Heisenberg triangular-lattice fragment of six spins with a mode that stretches two bonds

With Pauli matrices X, Y, Z, and no cut-off on the quanta, whose energy is the unit,
H = h + a†a + gV(a + a†), g = 0.4,
h = X₁ + X₂ + X₃ + X₄ + X₅ + X₆ + 0.5(X₁X₂ + Y₁Y₂ + Z₁Z₂ + X₂X₃ + Y₂Y₃ + Z₂Z₃ + X₂X₄ + Y₂Y₄ + Z₂Z₄ + X₃X₄ + Y₃Y₄ + Z₃Z₄ + X₃X₅ + Y₃Y₅ + Z₃Z₅ + X₃X₆ + Y₃Y₆ + Z₃Z₆ + X₄X₅ + Y₄Y₅ + Z₄Z₅ + X₅X₆ + Y₅Y₆ + Z₅Z₆),
V = X₂X₄ + Y₂Y₄ + Z₂Z₄ + X₅X₆ + Y₅Y₆ + Z₅Z₆.
Enclose the lowest energy E.

Bounds are rounded outwards (lower ones down, upper ones up). Gaps come from the printed numbers.

h has the lowest level −6.029. With |A|² = A†A, dropping |a + gV|² leaves h − 0.16V² ≥ −10.966, where
V² = 6 − 2(X₂X₄ + Y₂Y₄ + Z₂Z₄ + X₅X₆ + Y₅Y₆ + Z₅Z₆) + 2(X₂X₄X₅X₆ + X₂X₄Y₅Y₆ + X₂X₄Z₅Z₆ + Y₂Y₄X₅X₆ + Y₂Y₄Y₅Y₆ + Y₂Y₄Z₅Z₆ + Z₂Z₄X₅X₆ + Z₂Z₄Y₅Y₆ + Z₂Z₄Z₅Z₆).
The bound ignores the commutators
C = [h, V] = −i(X₁Y₂Z₄ − X₁Z₂Y₄ − Y₁X₂Z₄ + Y₁Z₂X₄ + Z₁X₂Y₄ − Z₁Y₂X₄ − X₂Y₄Z₅ + X₂Z₄Y₅ + Y₂X₄Z₅ − Y₂Z₄X₅ − Z₂X₄Y₅ + Z₂Y₄X₅ + X₄Y₅Z₆ − X₄Z₅Y₆ − Y₄X₅Z₆ + Y₄Z₅X₆ + Z₄X₅Y₆ − Z₄Y₅X₆),
D = [V, C] = −4(X₁X₂ + Y₁Y₂ + Z₁Z₂ − X₁X₄ − Y₁Y₄ − Z₁Z₄ − X₂X₅ − Y₂Y₅ − Z₂Z₅ − X₄X₆ − Y₄Y₆ − Z₄Z₆) − 8(X₄X₅ + Y₄Y₅ + Z₄Z₅) − 4(X₂Y₄X₅Y₆ − X₂Y₄Y₅X₆ + X₂Z₄X₅Z₆ − X₂Z₄Z₅X₆ − Y₂X₄X₅Y₆ + Y₂X₄Y₅X₆ + Y₂Z₄Y₅Z₆ − Y₂Z₄Z₅Y₆ − Z₂X₄X₅Z₆ + Z₂X₄Z₅X₆ − Z₂Y₄Y₅Z₆ + Z₂Y₄Z₅Y₆),
C†C = 18 − 2(X₁X₂ + Y₁Y₂ + Z₁Z₂ + X₁X₄ + Y₁Y₄ + Z₁Z₄ + X₂X₅ + Y₂Y₅ + Z₂Z₅ + X₄X₆ + Y₄Y₆ + Z₄Z₆ + X₅X₆ + Y₅Y₆ + Z₅Z₆) − 4(X₁X₅ + Y₁Y₅ + Z₁Z₅ + X₂X₄ + Y₂Y₄ + Z₂Z₄ + X₂X₆ + Y₂Y₆ + Z₂Z₆ + X₄X₅ + Y₄Y₅ + Z₄Z₅) + 4(X₁X₂X₄X₅ + Y₁Y₂Y₄Y₅ + Z₁Z₂Z₄Z₅ + X₂X₄X₅X₆ + Y₂Y₄Y₅Y₆ + Z₂Z₄Z₅Z₆) + 2(X₁X₂Y₄Y₅ + X₁X₂Z₄Z₅ + X₁Y₂X₄Y₅ + X₁Z₂X₄Z₅ + Y₁X₂Y₄X₅ + Y₁Y₂X₄X₅ + Y₁Y₂Z₄Z₅ + Y₁Z₂Y₄Z₅ + Z₁X₂Z₄X₅ + Z₁Y₂Z₄Y₅ + Z₁Z₂X₄X₅ + Z₁Z₂Y₄Y₅ + X₁Y₂X₅Y₆ − X₁Y₂Y₅X₆ + X₁Z₂X₅Z₆ − X₁Z₂Z₅X₆ − Y₁X₂X₅Y₆ + Y₁X₂Y₅X₆ + Y₁Z₂Y₅Z₆ − Y₁Z₂Z₅Y₆ − Z₁X₂X₅Z₆ + Z₁X₂Z₅X₆ − Z₁Y₂Y₅Z₆ + Z₁Y₂Z₅Y₆ + X₂X₄Y₅Y₆ + X₂X₄Z₅Z₆ + X₂Y₄X₅Y₆ + X₂Z₄X₅Z₆ + Y₂X₄Y₅X₆ + Y₂Y₄X₅X₆ + Y₂Y₄Z₅Z₆ + Y₂Z₄Y₅Z₆ + Z₂X₄Z₅X₆ + Z₂Y₄Z₅Y₆ + Z₂Z₄X₅X₆ + Z₂Z₄Y₅Y₆).

Eigenstates have ⟨[H, Va]⟩ = ⟨(C − V)a − gV²⟩ = 0. Adding cg times this and its adjoint turns the square into |a + g(1 − c)V − gcC|², and leaves h − g²[(1 + c²)V² − c(1 − c)D + c²C†C]. Its lowest level, a lower bound on E for any c, is at least −10.928 at c = 0.02, −10.917 at 0.03, −10.911 at 0.05, −10.981 at 0.1 and −11.164 at 0.15 (near the best of eleven values tried, 20 ms in all). For c = 0.05 the operator is
h − 0.1604V² + 0.0076D − 0.0004C†C.

The adiabatic bound works with the coordinate q = (a + a†)/2 instead. The zero-point energy of an oscillator of frequency κ gives a†a ≥ (1 − κ²)q² − (1 − κ)/2, and what is left can be minimized at each q. The lowest level of h + 0.8qV is concave in q, so it lies above its chords, and its slope is at most 4.8 in size. At q = −2.8, −2.4, …, 2.8 it is at least −9.558, −8.918, −8.279, −7.64, −7.002, −6.365, −5.731, −6.029, −7.349, −9.12, −10.971, −12.85, −14.742, −16.642, −18.547. With κ = 0.05 the worst piece is −5.242 − 4.75q + 0.9975q² − 0.475, at q ≈ 2.381, so E ≥ −11.372. A finer and wider grid gives −11.372 at κ = 0.05, and a coherent state at q = 2.4 gives E ≤ −10.881.

Ritz gives −7.339 with 1 quantum, −8.383 with 2, −9.638 with 4, −10.641 with 8 and −10.88538 with 16. From below, E ≥ x if every 64×64 pivot Fₙ = h + n − x − (n + 1)g²VFₙ₊₁⁻¹V is positive, where a completed square shows Fₙ ≥ n/2 for large n. With that and Ritz at 45 quanta, E is in [−10.8860651, −10.8860650] (0.2 s). Relative to the shift from h's level (≈ 4.86) the gaps are 1.6% (square), 0.51% (commutator) and 10% (adiabatic).

uncertified means | h | V² | D | C†C
lowest level at c = 0 | −5.35 | 35.07 | 15.15 | 60.09
at c = 0.05 | −5.27 | 35.46 | 9.29 | 59.90
Ritz state, with ⟨a†a⟩ ≈ 5.6 | −5.23 | 35.61 | 8.07 | 59.96

As g varies, with the lower bounds on the left:
g | square | commutator (c) | adiabatic (κ) | E | coherent state
0.1 | −6.172 | −6.151 (0.15) | −6.375 (0.6) | [−6.134, −6.133] | −6.104
0.2 | −6.919 | −6.858 (0.1) | −7.237 (0.2) | [−6.813, −6.812] | −6.785
0.3 | −8.543 | −8.483 (0.05) | −8.916 (0.1) | [−8.444, −8.443] | −8.432
0.4 | −10.966 | −10.911 (0.05) | −11.372 (0.05) | [−10.887, −10.886] | −10.881
0.6 | −18.069 | −18.035 (0.02) | −18.520 (0) | [−18.021, −18.020] | −18.011
0.8 | −28.106 | −28.085 (0.01) | −28.575 (0) | [−28.076, −28.075] | −28.072